12 repelling beads joined by 11 springs into a tree

Classical beads a to l move in three dimensions. Each of the springs ab, bc, bj, bk, bl, cd, cg, de, df, gh, gi has the energy r²/2, and each of the 66 pairs of beads adds 1/r, r being their distance. Springs can cross. Enclose the lowest energy E₀.

Bounds are rounded outwards (lower ones down, upper ones up), the best c down, and energies in other dimensions up. Unless stated otherwise, gaps come from the printed bounds.

For any w > 0, 1/r ≥ m(w) − wr²/2 with m = (3/2)w^(1/3), and equality at w = 1/r³. Giving each pair a weight w leaves Σ m(w) plus a quadratic form in the positions, with the matrix Ω = L − L(w), where L is the springs' graph Laplacian and L(w) that of the weights. So Ω ⪰ 0 proves E₀ ≥ Σ m(w).

Equal weights. The degrees are 1, 5, 3, 3, 1, 1, 3, 1, 1, 1, 1, 1, and det(λ − L) = λ(λ − 1)⁵(λ² − 4λ + 1)(λ⁴ − 13λ³ + 53λ² − 69λ + 12). Its lowest nonzero root, 0.2044, must cover the eigenvalue 12w of L(w), so w = 0.01703 (rounded down) and E₀ ≥ 25.47.

Paths. There are 11, 19, 16, 20 pairs at graph distances D = 1, 2, 3, 4. Try w = c/D³. By Cauchy–Schwarz a pair's r² is at most D times the sum of r² along a shortest path, so it loads each spring there by c/D², shared equally among such paths. The loads, divided by c, are
bc: 1 + 6/4 + 12/9 + 16/16 = 4.8333
cd cg: 1 + 4/4 + 10/9 + 12/16 = 3.8611
ab bj bk bl: 1 + 4/4 + 2/9 + 4/16 = 2.4722
de df gh gi: 1 + 2/4 + 2/9 + 6/16 = 2.0972
Loads up to 1 keep Ω ⪰ 0, so c ≈ 0.2069. The unrounded c gives m ≈ 0.8872, 0.4436, 0.2957, 0.2218 and E₀ ≥ 27.35. Testing Ω directly allows c = 0.325, for 31.79.

Free weights. E is convex in the Gram matrix of the beads, so its minimum in 11 dimensions is easy to find, and its unrounded distances give the best w, here rounded down.
pairs | D | r | w | m | r in 3D
ab bj bk bl | 1 | 1.361 | 0.396 | 1.1015 | 1.35–1.38
bc | 1 | 2.020 | 0.121 | 0.7419 | 2.04
cd cg | 1 | 1.726 | 0.194 | 0.8683 | 1.73
de df gh gi | 1 | 1.263 | 0.496 | 1.1874 | 1.26
ac cj ck cl | 2 | 2.885 | 0.0416 | 0.5197 | 2.72–3.08
aj ak al jk jl kl | 2 | 2.002 | 0.124 | 0.7480 | 1.77–2.60
bd bg | 2 | 3.339 | 0.0268 | 0.4489 | 3.37
ce cf ch ci | 2 | 2.775 | 0.0467 | 0.5402 | 2.78
dg | 2 | 2.796 | 0.0457 | 0.5363 | 2.78
ef hi | 2 | 1.760 | 0.183 | 0.8516 | 1.75
ad ag dj dk dl gj gk gl | 3 | 4.073 | 0.0148 | 0.3683 | 3.91–4.63
be bf bh bi | 3 | 4.248 | 0.013 | 0.3527 | 4.28
dh di eg fg | 3 | 3.674 | 0.0201 | 0.4078 | 3.65
ae af ah ai ej ek el fj fk fl hj hk hl ij ik il | 4 | 4.910 | 0.00844 | 0.3054 | 4.51–5.56
eh ei fh fi | 4 | 4.435 | 0.0114 | 0.3376 | 4.23–4.58
Ω has the diagonal 0.127, 3.189, 2.138, 1.642, 0.185, 0.185, 1.642, 0.185, 0.185, 0.127, 0.127, 0.127, and exact elimination finds only the positive pivots 0.127, 0.318, 0.664, 1.06, 0.003, 0.002, 0.07, 0.0009, 0.0004, 0.002, 0.002. So E₀ ≥ 35.72. Weights of 14 digits (0.02 s) give 35.74, and with the best of 150 descents in 3D,
35.74 ≤ E₀ ≤ 35.92.

Relative to the upper bound, the gap is 29% with equal weights, 24% with paths, 11% with the best c and 0.50% with free weights. The relaxed optimum spans 7 dimensions (numerically), with Σx² = 41.5, 22.0, 2.00, 2.00, 2.00, 1.55, 1.55 along its principal axes. The trial has Σx² = 42.7, 24.1, 6.45. Of the gap, from unrounded values, under 0.1% is the quadratic form Ω, and the tangents lose over 99.9%, led by the rows of aj (64.2%), ae (19.3%) and ad (9.7%). The best energies found in 1D (47.61) and in 2D (36.48) obey the same bound.